Bose–Hubbard model on the stacked honeycomb lattice at filling 3/4

Each site of the infinite stacked honeycomb lattice (honeycomb layers directly above one another) holds any number of bosons, n = b†b. A site has 3 in-plane bonds and 2 interlayer bonds.
H = −Σ_in-plane K_ij − ¼ Σ_interlayer K_ij + Σ u_i, with K_ij = b_i†b_j + h.c. and u = 15n(n − 1).
Bound e, the lowest energy per site at mean density ⟨n⟩ = 3/4.

Bounds and percentage ranges are rounded outwards (lower ends down, upper ends up). Gaps and other percentages come from the printed numbers.

Anderson's bound writes H as a sum of overlapping cluster Hamiltonians h, each at least its lowest level. A chemical potential handles the density: replacing u by v = u − 1.95n shifts e by −1.4625. Each h conserves N = Σ n, so small N can be diagonalized (levels at or near the minimum are rounded down, to certified floors). For the tail of large N, h is bounded by a sum of one-site floors, since ±K_ij ≤ n_i + n_j.
An in-plane bond has h = −K₁₂ + (2/7)(v₁ + v₂). On |1, 1⟩, |2, 0⟩ (symmetrized) it is [−39/35, −2; −2, 261/35]. For N = 0…2 the lowest levels are 0, −1.5572, −1.558. For whole n the floor is (30/7)n² − (409/70)n ≥ 8n − 369/35 on each end, so h ≥ 8N − 738/35, which is at least 2.9142 from N = 3 on.
An interlayer bond has 1/4 times the h of an in-plane bond.
So e ≥ 1.4625 + 3/2 × (−1.558) − 0.3895 ≥ −1.264.

For the star of bonds around a site, let h be 0.5u − 0.93n at the centre, plus the mean of 0.44u − 0.59n − 1.5K over its 3 in-plane neighbours, plus the mean of 0.06u − 0.06n − 0.25K over its 2 interlayer neighbours. For N = 0…8 the lowest levels are 0, −1.518, −1.979, −2.186, −2.2518, −2.2519, −2.023, −1.178, −0.281. For whole n the floor is 7.5n² − 10.18n ≥ 1.6n − 4.28 on the centre, 2.2n² − (869/300)n ≥ 1.6n − 689/300 on each of 3 tips and 0.45n² − 0.605n ≥ 1.6n − 2.61 on each of 2 tips, so h ≥ 1.6N − 16.39, which is at least −1.99 from N = 9 on. The stars add up to H with u replaced by u − 1.58n, so e ≥ 1.185 − 2.2519 ≥ −1.067.

Trial states bound e from above. The best Gutzwiller product of one-site states that was found has probabilities P(0), P(1), … ≈ 0.256, 0.738, 0.006, <0.001, … with |⟨b⟩| = 0.53. From its unrounded amplitudes, on-site energy 0.176 and hopping −0.975 give e ≤ −0.799. Products of clusters of 2 sites, holding 1/3 of the in-plane bonds, give −0.831. Those of 4 sites, holding 1/2 of the in-plane bonds, give −0.848.

In the table, a cluster's bonds first have equal weights within a class, each with its share of its ends. Then each u, n and bond gets its own weight. The chemical potential is optimized for every entry. Sectors up to the listed N are certified one by one, on symmetric states, which hold the lowest level by Perron–Frobenius. Gaps from the reweighted bounds to −0.848 are relative to T = 1.04, the size of the hopping energy in the cluster product.
clusters | sites | N ≤ | states in the largest sector | e ≥ (equal) | e ≥ (reweighted) | gap | seconds
bonds | 2, 2 | 24 | 13 | −1.264 | −1.264 | 40% | 0.2
4-rings | 4 | 7 | 30 | −1.219 | −1.219 | 36% | 0.05
stars | 6 | 10 | 489 | −1.077 | −1.067 | 21% | 0.5
two 4-rings on one bond | 6, 6 | 10 | 784 | −1.134 | −1.093 | 24% | 0.9

Once averaged over the lattice's symmetries, a state has the same ⟨n⟩, ⟨u⟩ and ⟨K⟩ throughout each class, and reweighting exploits that. The optimum of the equally weighted stars has these uncertified averages:
part | averages | its best share of the class's u or K
α: 1 site of degree 5 | ⟨n⟩ = 0.70, ⟨u⟩ = 0.213 | 0.50
β: 3 sites of degree 1 | ⟨n⟩ = 0.78, ⟨u⟩ = 0.258 | 0.44
γ: 2 sites of degree 1 | ⟨n⟩ = 0.93, ⟨u⟩ = 0.238 | 0.06
3 in-plane bonds α–β | ⟨K⟩ = 0.79 | 1.00
2 interlayer bonds α–γ | ⟨K⟩ = 0.48 | 1.00
After reweighting, ⟨u⟩ = 0.242 to 0.243 on sites, ⟨K⟩ = 0.78 on in-plane bonds and ⟨K⟩ = 0.57 on interlayer bonds. Leaving the weights of n or of u unoptimized gives −1.077 or −1.068. With all weights free, also making equivalent sites agree on every P(n) up to n = 4 adds nothing visible. At the reweighted optimum (−1.067) the 6-site cluster has N = 4 and 5 with weights 0.50 and 0.50, and P(n) ≈ 0.258, 0.734, 0.008, <0.001, … on a site of degree 5, against 0.257, 0.737, 0.006, <0.001, … in the cluster product. Thus −1.067 ≤ e ≤ −0.848, and the Gutzwiller bound is too high by 4.7% to 26% of T.

With the hopping scaled by s, using reweighted stars:
s | e ≥ | Gutzwiller e ≤ | its largest |⟨b⟩|
1/4 | −0.218 | −0.171 | 0.45
1/2 | −0.471 | −0.360 | 0.48
3/4 | −0.754 | −0.568 | 0.50
5/4 | −1.408 | −1.056 | 0.56
3/2 | −1.776 | −1.344 | 0.59
2 | −2.587 | −2.015 | 0.65
As e is concave in s, the true hopping energy at s = 1 is at least (−2.587 + 0.848)/1 = −1.739 and at most (−0.848 + 0.218)/0.75 = −0.84.